²³O in the d5/2–s1/2–d3/2 shell model with pairing and quadrupole forces, spin 5/2

²³O is modelled as seven neutrons outside an inert ¹⁶O core, in the finite basis of the orbits 0d5/2, 1s1/2 and 0d3/2 at ε = 0, 0.9 and 5.1 MeV. They interact only through pairing of time-reversed states, with G = 0.5 MeV (so that a J = 0 pair in one orbit gains (j + ½)G), and the force −0.2 MeV·(r₁r₂/b²)² P₂(cos θ₁₂) between distinct nucleons, for oscillator orbitals of length b. Bound E, the lowest of the 29 levels with spin I = 5/2.

Bounds are rounded outwards (lower ones down, upper ones up). Gaps come from the printed numbers.

Diagonal elements of the interaction V, in MeV:
d5/2–d5/2, J = 0, 2, 4: −2.06, −0.06, 0.28
d5/2–s1/2, J = 2, 3: −0.08, 0.40
d5/2–d3/2, J = 1…4: −0.35, −0.04, 0.40, −0.08
s1/2–s1/2, J = 0: −0.50
s1/2–d3/2, J = 1, 2: 0.40, 0.08
d3/2–d3/2, J = 0, 2: −1.49, 0.29
Between J = 0 pairs in d5/2, s1/2, d3/2, V ≈ [−2.06, −1.56, −1.40; −1.56, −0.50, −1.27; −1.40, −1.27, −1.49].

Average over all determinants of (d5/2)⁶ (s1/2)¹. Pair counts times means of the unrounded V are 15·0.012 for d5/2–d5/2 and 6·0.200 for d5/2–s1/2. With Σε = 0.9, this centroid, taken without regard to spin, is 2.28.

H is the sum over 21 pairs of V + (ε₁ + ε₂)/6, whose lowest eigenvalues are at least −3.801 (J = 0), −0.589 (J = 2), 0.093 (J = 2) and 0.182 (J = 4). So E ≥ 21·(−3.801) ≥ −79.83. By Sasaki's bound one pair state holds at most (7 − 1)/2 = 3 pairs, so filling the multiplets gives E ≥ 3·(−3.801) + 15·(−0.589) + 3·0.093 ≥ −19.96.

Minimizing ⟨H⟩ over two-body density matrices that obey necessary conditions gives a lower bound. Coupled to good angular momentum, the matrix has 30 entries, with ⟨I²⟩ = 35/4 (which fixes the spin only on average). D, Q and G require ⟨O†O⟩ ≥ 0 for O = aa, a†a† and a†a, and T1 and T2 require ⟨O†O + OO†⟩ ≥ 0 for a†a†a† and a†a†a, in blocks labelled by the rank of O. Where a row's optimum clearly violates a block not yet imposed, one is named.
conditions | blocks, largest size | E ≥ | gap | violated eigenvalue | time
D | 5, 5 | −35.06 | 887% | G(1): −5.4 | 20 ms
DQ | 10, 5 | −12.54 | 360% | G(1): −1.5 | 30 ms
DG | 11, 8 | 1.08 | 41% | Q(0): −0.25 | 50 ms
DQG | 16, 8 | 2.07 | 18% | T2(1/2): −0.043 | 50 ms
+T1 | 22, 10 | 2.12 | 17% | T2(1/2): −0.037 | 50 ms
+T2 | 29, 32 | 2.31 | 12% | – | 0.1 s
From above, diagonalization (80 states, 10 ms) gives 2.83. So 2.31 ≤ E ≤ 2.83 MeV, with the lower bound from the +T2 row, whose own certificate isn't printed. Gaps to that upper bound are shares of 4.27 MeV, the depth of V's lowest eigenvalue.

In the trial state, the DQG certificate's squares make up its gap of 0.76 MeV (G 74%, Q 22%, D 4%). Of its 6 G blocks, these matter most. Listed, from unrounded values, are the lowest eigenvalue at the DQ optimum, the MeV lost if the block is dropped, its squares' value in the trial state, and the main transitions in its leading square.
block | eigenvalue | loss | value | transitions
(1) | −1.50 | 2.1 | 0.39 | 64% d3/2→d3/2, 17% d3/2→d5/2, 17% d5/2→d5/2
(2) | −0.90 | 0.28 | 0.12 | 84% d3/2→d5/2, 5% d3/2→s1/2
(3) | −0.66 | 0.068 | 0.04 | 89% d3/2→d5/2, 4% d5/2→d3/2

The orbits' occupations (uncertified), and the number of pairs in the fullest J = 0 state:
optimum | d5/2 | s1/2 | d3/2 | pairs
DQ | 4.00 | 1.00 | 2.00 | 5.81
DQG | 4.98 | 1.50 | 0.52 | 1.24
+T1 | 4.95 | 1.51 | 0.54 | 1.27
+T2 | 4.96 | 1.47 | 0.57 | 1.24
diagonalization | 4.93 | 1.89 | 0.19 | 1.01

The lowest level of each of these spins, with the same H, has these two lower bounds and upper bound:
I | DQG | +T2 | E ≤
1/2 | 0.56 | 0.67 | 1.87
3/2 | 1.12 | 1.24 | 4.02
5/2 | 2.07 | 2.31 | 2.83
7/2 | 3.45 | 3.86 | 6.92
9/2 | 5.27 | 5.91 | 7.58
11/2 | 7.59 | 8.69 | 8.90
13/2 | 10.42 | 13.19 | 13.43
These figures can't order I = 3/2 against I = 1/2. Above the I = 1/2 level, I = 5/2 lies at 0.44 to 2.16, I = 7/2 lies at 1.99 to 6.25 and I = 9/2 lies at 4.04 to 6.91 MeV, and I = 11/2 and 13/2 lie above it too.